Casimir bounds for Mn₈ as a triple cubane

All 8 sites are Mn³⁺ (s = 2). H = Σ J Sᵢ·Sⱼ over 16 bonds (model values, cm⁻¹):
J = −8 on 3–5, 3–6, 4–5, 4–6
J = 4 on 1–2, 1–3, 1–4, 2–3, 2–4, 3–4, 5–6, 5–7, 5–8, 6–7, 6–8, 7–8
Bound E₀, the lowest of its 390,625 energies, by splitting H into solvable pieces.

Bounds are rounded outwards (lower ones down, upper ones up). Gaps, the slack and its shares come from the printed numbers.

If H is a sum of pieces, E₀ is at least the sum of their lowest eigenvalues. S(A) sums the spins on the sites A, so S(A)² = Σ s(s+1) + 2Σ Sᵢ·Sⱼ. Two such spins of sizes a and b, coupled to c (written a ⊗ b → c), have S(A)·S(B) = [c(c+1) − a(a+1) − b(b+1)]/2. Images are under the 32 symmetries generated by (7 8), (5 6), (3 4), (1 2) and (1 7)(2 8)(3 5)(4 6).

Minimizing each bond, E₀ ≥ −12×4×2×(2 + 1) − 4×8×2×2 = −416. That would need S₁·S(2,3,4) = −3×6 = −18, below its minimum −14.

A star is a site with some of its neighbours. A linear program shares the couplings among stars:
  2 S₁·S(2,3,4) ≥ −2×2×(6 + 1) = −28; likewise S₂·S(1,3,4), S₇·S(5,6,8) and S₈·S(5,6,7)
  2 S₃·S(1,2,4) ≥ −2×2×(6 + 1) = −28; likewise S₄·S(1,2,3), S₅·S(6,7,8) and S₆·S(5,7,8)
  −8 S₃·S₅ ≥ −8×2×2 = −32; likewise S₃·S₆, S₄·S₅ and S₄·S₆
Pairs in several pieces get their full J: 2×2 = 4 on 1–2, 1–3, 3–4 (and pairs equivalent by symmetry). So E₀ ≥ −4×28 − 4×28 − 4×32 = −352. No weights do better: ⟨Sᵢ·Sⱼ⟩ = −4 on 1–2, 3–4, 5–6, 7–8; −5 on 1–3, 1–4, 2–3, 2–4, 5–7, 5–8, 6–7, 6–8; 4 on 3–5, 3–6, 4–5, 4–6 obeys all such inequalities at this energy. But it makes S(1,2,3,4)² = 24 + 2×(−2×4 − 4×5) = −32, below its minimum 0.

Adding triangles and tetrahedra:
  2 S(1,2,3,4)² ≥ 0; likewise S(5,6,7,8)²
  −8 S₃·S₅ ≥ −8×2×2 = −32; likewise S₃·S₆, S₄·S₅ and S₄·S₆
Subtract the squares' s(s+1) terms, 16×6 = 96. So E₀ ≥ −4×32 − 96 = −224. Bicliques such as S(3,4)·S(1,2,5,6) gain nothing.

Any state's mean energy bounds E₀ from above. A collinear state with 3, 4, 5, 6 down frustrates 1–2, 3–4, 5–6, 7–8 and gives −4×32 − 8×16 + 4×16 = −192. In a coupled state Sᵢ acts as gᵢS(A) (projection theorem), with g = 1 at first. Joining A to B adds the energy K times the product S(A)·S(B), where K = Σ J gᵢgⱼ over the bonds between them:
  Align S(1,2,7,8) to 8: g = 1/4, inner bonds 2×4×4 = 32.
  Align S(3,4,5,6) to 8: g = 1/4, inner bonds 2×4×4 − 4×8×4 = −96.
  S(1,2,7,8) with S(3,4,5,6), 8 ⊗ 8 → 0: product (0 − 72 − 72)/2 = −72, K = 8×4×(1/4)×(1/4) = 2, energy −144.
So E₀ ≤ 32 − 96 − 144 = −208, with S = 0.

method | certified E₀ | relative gap to −211.11
16 bonds | ≥ −416.00 | 97.1%
+ 120 stars | ≥ −352.00 | 67%
+ 15 triangles and tetrahedra | ≥ −224.00 | 6.1%
+ 27 bicliques | ≥ −224.00 | 6.1%
+ mixtures of S(A)², S(B)², S(A)·S(B) (<0.1 s) | ≥ −224.00 | 6.1%
SDP, ⟨O†O⟩ ≥ 0 for O linear in the spins (6 moments, <0.1 s) | ≥ −288.01 | 36%
SDP, O quadratic (53 moments, 0.2 s) | ≥ −211.29 | 0.085%
collinear | ≤ −192.00 | 9.1%
coupled | ≤ −208.00 | 1.5%
matrix-product state (9 multiplets kept, S = 0, 0.6 s) | ≤ −211.11 | 0

Uncertified ⟨Sᵢ·Sⱼ⟩, averaged over images, in the matrix-product state (coupled state in brackets): 4.00 (4.00) on 1–2, −4.67 (−4.50) on 1–3, 4.00 (4.00) on 3–4, 3.93 (4.00) on 3–5. The last split's slack, −211.11 + 224 = 12.89, divides among its pieces by how far their means in that state (from unrounded correlations) exceed their minima:
piece | mean | minimum | share with images
2 S(1,2,3,4)² | 5.34 | 0 | 83%
−8 S₃·S₅ | −31.45 | −32 | 17%